The third gap of the optical superlattice 0.8 cos 4x − cos 10x

An atom on the infinite line has H = −d²/dx² + V with V = 0.8 cos 4x − cos 10x, of period π, in recoil units. Bound the gap between bands 3 and 4.

Bounds are rounded outwards (lower ones down, upper ones up). Percentages, and bounds on the gap for this V, come from the printed numbers.

V is even, so by Floquet theory gap n lies between the levels aₙ and bₙ that grow out of cos nx and sin nx. Here they are a₃ and b₃, of antiperiod π. Subdividing the period proves V ≥ v = −1.67, against −1.8 from the amplitudes alone.

a₃ is the second level among cos x, cos 3x, cos 5x, …, where
V cos x = 0.4 cos 3x + 0.4 cos 5x − 0.5 cos 9x − 0.5 cos 11x
V cos 3x = 0.4 cos x − 0.1 cos 7x − 0.5 cos 13x
V cos 5x = 0.4 cos x − 0.5 cos 5x + 0.4 cos 9x − 0.5 cos 15x
V cos 7x = −0.1 cos 3x + 0.4 cos 11x − 0.5 cos 17x
V cos 9x = −0.5 cos x + 0.4 cos 5x + 0.4 cos 13x − 0.5 cos 19x
Twice the mean of f(H − E)g, for f and g up to cos 9x, is the matrix

  [1 − E, 0.4, 0.4, 0, −0.5]
  [0.4, 9 − E, 0, −0.1, 0]
  [0.4, 0, 24.5 − E, 0, 0.4]
  [0, −0.1, 0, 49 − E, 0]
  [−0.5, 0, 0.4, 0, 81 − E]

At E = 9.0197 its pivots in Gaussian elimination (exact in sign) are −8.02, 0.000251, 13.9, −4.43 and 97.9. As two are negative, min–max gives a₃ < 9.0197. On the omitted waves H − E ≥ q² + v − E, where q ≥ 11 is the wave number. So the Schur complement is at least the matrix minus Σ uuᵀ/(q² + v − E), with u each wave's column of couplings. For the lower bound take E = 9.018:

omitted | u | denominator
cos 11x | (−0.5, 0, 0, 0.4, 0) | 121 − 1.67 − 9.018 = 110.312
cos 13x | (0, −0.5, 0, 0, 0.4) | 169 − 1.67 − 9.018 = 158.312
cos 15x | (0, 0, −0.5, 0, 0) | 225 − 1.67 − 9.018 = 214.312
cos 17x | (0, 0, 0, −0.5, 0) | 289 − 1.67 − 9.018 = 278.312
cos 19x | (0, 0, 0, 0, −0.5) | 361 − 1.67 − 9.018 = 350.312

The entries that change are
(1, 1): −8.018 − 0.25/110.312 ≈ −8.020266
(1, 4): 0 + 0.2/110.312 ≈ 0.001813
(2, 2): −0.018 − 0.25/158.312 ≈ −0.019579
(2, 5): 0 + 0.2/158.312 ≈ 0.001263
(3, 3): 15.482 − 0.25/214.312 ≈ 15.480833
(4, 4): 39.982 − 0.16/110.312 − 0.25/278.312 ≈ 39.979651
(5, 5): 71.982 − 0.16/158.312 − 0.25/350.312 ≈ 71.980276

The pivots become −8.02, 0.000370, 14.4, 11.0 and 65.9. As only one is negative, a₃ ≥ 9.018.

b₃ is the second level among sin x, sin 3x, sin 5x, …, where
V sin x = −0.4 sin 3x + 0.4 sin 5x + 0.5 sin 9x − 0.5 sin 11x
V sin 3x = −0.4 sin x + 0.9 sin 7x − 0.5 sin 13x
V sin 5x = 0.4 sin x + 0.5 sin 5x + 0.4 sin 9x − 0.5 sin 15x
V sin 7x = 0.9 sin 3x + 0.4 sin 11x − 0.5 sin 17x
V sin 9x = 0.5 sin x + 0.4 sin 5x + 0.4 sin 13x − 0.5 sin 19x
Up to sin 9x the matrix is

  [1 − E, −0.4, 0.4, 0, 0.5]
  [−0.4, 9 − E, 0, 0.9, 0]
  [0.4, 0, 25.5 − E, 0, 0.4]
  [0, 0.9, 0, 49 − E, 0]
  [0.5, 0, 0.4, 0, 81 − E]

At E = 8.9998 its pivots are −8.00, 0.0202, 16.5, −0.146 and 80.2. As two are negative, b₃ < 8.9998. For the lower bound take E = 8.9981:

omitted | u | denominator
sin 11x | (−0.5, 0, 0, 0.4, 0) | 121 − 1.67 − 8.9981 = 110.3319
sin 13x | (0, −0.5, 0, 0, 0.4) | 169 − 1.67 − 8.9981 = 158.3319
sin 15x | (0, 0, −0.5, 0, 0) | 225 − 1.67 − 8.9981 = 214.3319
sin 17x | (0, 0, 0, −0.5, 0) | 289 − 1.67 − 8.9981 = 278.3319
sin 19x | (0, 0, 0, 0, −0.5) | 361 − 1.67 − 8.9981 = 350.3319

The entries that change are
(1, 1): −7.9981 − 0.25/110.3319 ≈ −8.00036589
(1, 4): 0 + 0.2/110.3319 ≈ 0.00181271
(2, 2): 0.0019 − 0.25/158.3319 ≈ 0.00032104
(2, 5): 0 + 0.2/158.3319 ≈ 0.00126317
(3, 3): 16.5019 − 0.25/214.3319 ≈ 16.50073358
(4, 4): 40.0019 − 0.16/110.3319 − 0.25/278.3319 ≈ 39.99955162
(5, 5): 72.0019 − 0.16/158.3319 − 0.25/350.3319 ≈ 72.00017586

The pivots become −8.00, 0.0203, 16.5, 0.0981 and 61.2. As only one is negative, b₃ ≥ 8.9981.

So 0.0182 ≤ a₃ − b₃ ≤ 0.0216. With other numbers of waves in each sector:

waves | b₃ | a₃ | uncertainty/gap | time
2 | [8.997, 9.020] | [9.0180, 9.0200] | 125% | 3 ms
3 | [8.997, 9.020] | [9.0180, 9.0200] | 125% | 3 ms
4 | [8.9981, 8.9998] | [9.0180, 9.0197] | 17% | 2 ms
5 | [8.9981, 8.9998] | [9.0180, 9.0197] | 17% | 2 ms
6 | [8.9981, 8.9998] | [9.0180, 9.0197] | 17% | 2 ms
7 | [8.99815849, 8.99815906] | [9.01810314, 9.01810315] | 0.0029% | 2 ms
8 | [8.99815849, 8.99815906] | [9.01810314, 9.01810315] | 0.0029% | 2 ms
9 | [8.99815849, 8.99815850] | [9.01810314, 9.01810315] | 0.00010% | 2 ms

The gap therefore lies in [0.01994464, 0.01994466]. Against a₃ ≈ 9.0181031, the upper bound from five waves, 9.0196662, is 0.0015631 too high and the lower one, 9.0180866, is 0.0000165 too low. Using the smallest denominator throughout would leave it 0.0007016 too low. Aronszajn's projection of V − v on the same waves leaves it 0.0000135 too low.

No sum of the steps 4 and 10 takes wave number −3 to 3, so this gap opens only through scattering that includes a backward step.

Changing one amplitude:

amplitude of cos 10x | a₃ − b₃
1 | [−0.0200, −0.0199]
0 | 0, as the period shortens
−0.5 | [0.00997, 0.00998]
−1 | [0.0199, 0.0200]
−2 | [0.0398, 0.0399]
−3 | [0.0596, 0.0597]